Jaynes–Cummings–Hubbard model on the tetragonal lattice at filling 1/2

Each site of the infinite tetragonal lattice (square layers directly above one another) holds any number of photons a, and one two-level atom with lowering operator σ, so that n = a†a + σ†σ counts excitations. A site has 4 in-plane bonds and 2 interlayer bonds.
H = −Σ_in-plane K_ij − ½ Σ_interlayer K_ij + Σ u_i, with K_ij = a_i†a_j + h.c. and u = −30σ†σ − 30(a†σ + σ†a).
Bound e, the lowest energy per site at mean density ⟨n⟩ = 1/2.

Bounds and percentage ranges are rounded outwards (lower ends down, upper ends up), and the tail's coefficients down. Gaps and other percentages come from the printed numbers.

Anderson's bound writes H as a sum of overlapping cluster Hamiltonians h, each at least its lowest level. A chemical potential handles the density: replacing u by v = u + 50n shifts e by 25. Each h conserves N = Σ n, so small N can be diagonalized (levels at or near the minimum are rounded down, to certified floors). For the tail of large N, h is bounded by a sum of one-site floors, since ±K_ij ≤ n_i + n_j, and a tangent to the lower polariton, −15 − √(225 + 900n), gives u ≥ −10609/292 − (900/73)n.
An in-plane bond has h = −K₁₂ + 0.2(v₁ + v₂). On |σ, σ⟩, |a, σ⟩, |a, a⟩, |aσ, 0⟩, |a², 0⟩ (symmetrized) it is [8, −6√2, 0, 0, 0; −6√2, 14, −6√2, −1, 0; 0, −6√2, 20, 0, −2; 0, −1, 0, 14, −6√2; 0, 0, −2, −6√2, 20]. For N = 0…2 the lowest levels are 0, −0.0001, 0.489. For whole n the floor is (477/73)n − 7.2665 ≥ 5n − 7.2665 on each end, so h ≥ 5N − 14.533, which is at least 0.467 from N = 3 on.
An interlayer bond has 1/2 times the h of an in-plane bond.
So e ≥ −25 + 2 × (−0.0001) − 0.0001 ≥ −25.001.

Trial states bound e from above. The best Gutzwiller product of one-site states that was found has probabilities P(0), P(1), … ≈ 0.501, 0.498, 0.001, <0.001, … with |⟨a⟩| = 0.30 and |⟨σ⟩| = 0.43. From its unrounded amplitudes, on-site energy −24.223 and hopping −0.436 give e ≤ −24.659. Products of clusters of 2 sites, holding 1/4 of the in-plane bonds, give −24.663. Those of 4 sites, holding 1/2 of the in-plane bonds, give −24.669.

In the table, a cluster's bonds first have equal weights within a class, each with its share of its ends. Then each u, n and bond gets its own weight. The chemical potential is optimized for every entry. Sectors up to the listed N are certified one by one, on symmetric states, which hold the lowest level by Perron–Frobenius. A star is all the bonds at one site. An asterisk means that the tail's floor is reached, so a higher N could do better. Gaps from the reweighted bounds to −24.669 are relative to T = 0.447, the size of the hopping energy in the cluster product.
clusters | sites | N ≤ | states in the largest sector | e ≥ (equal) | e ≥ (reweighted) | gap | seconds
bonds | 2, 2 | 18 | 37 | −25.001 | −25.001 | 74% | 0.2
pairs of adjacent bonds of one class | 3, 3 | 5 | 56 | −24.814 | −24.814 | 32% | 0.4
4-rings | 4, 4 | 6 | 161 | −24.812 | −24.810 | 32% | 0.4
stars | 7 | 15 | 84946 | −31.375* | −24.732 | 14% | 42

For the stars, leaving the weights of n or of u unoptimized gives −26.742 or −25.351. With all weights free, also making equivalent sites agree on every P(n) up to n = 4 adds nothing visible. Thus −24.732 ≤ e ≤ −24.669, and the Gutzwiller bound is too high by 2.2% to 17% of T.

With the hopping scaled by s, using reweighted 4-rings:
s | e ≥ | Gutzwiller e ≤
1/4 | −24.396 | −24.359
1/2 | −24.528 | −24.453
3/4 | −24.666 | −24.553
5/4 | −24.962 | −24.771
3/2 | −25.120 | −24.891
2 | −25.460 | −25.153
As e is concave in s, the true hopping energy at s = 1 is at least (−25.46 + 24.669)/1 = −0.791 and at most (−24.669 + 24.396)/0.75 = −0.364.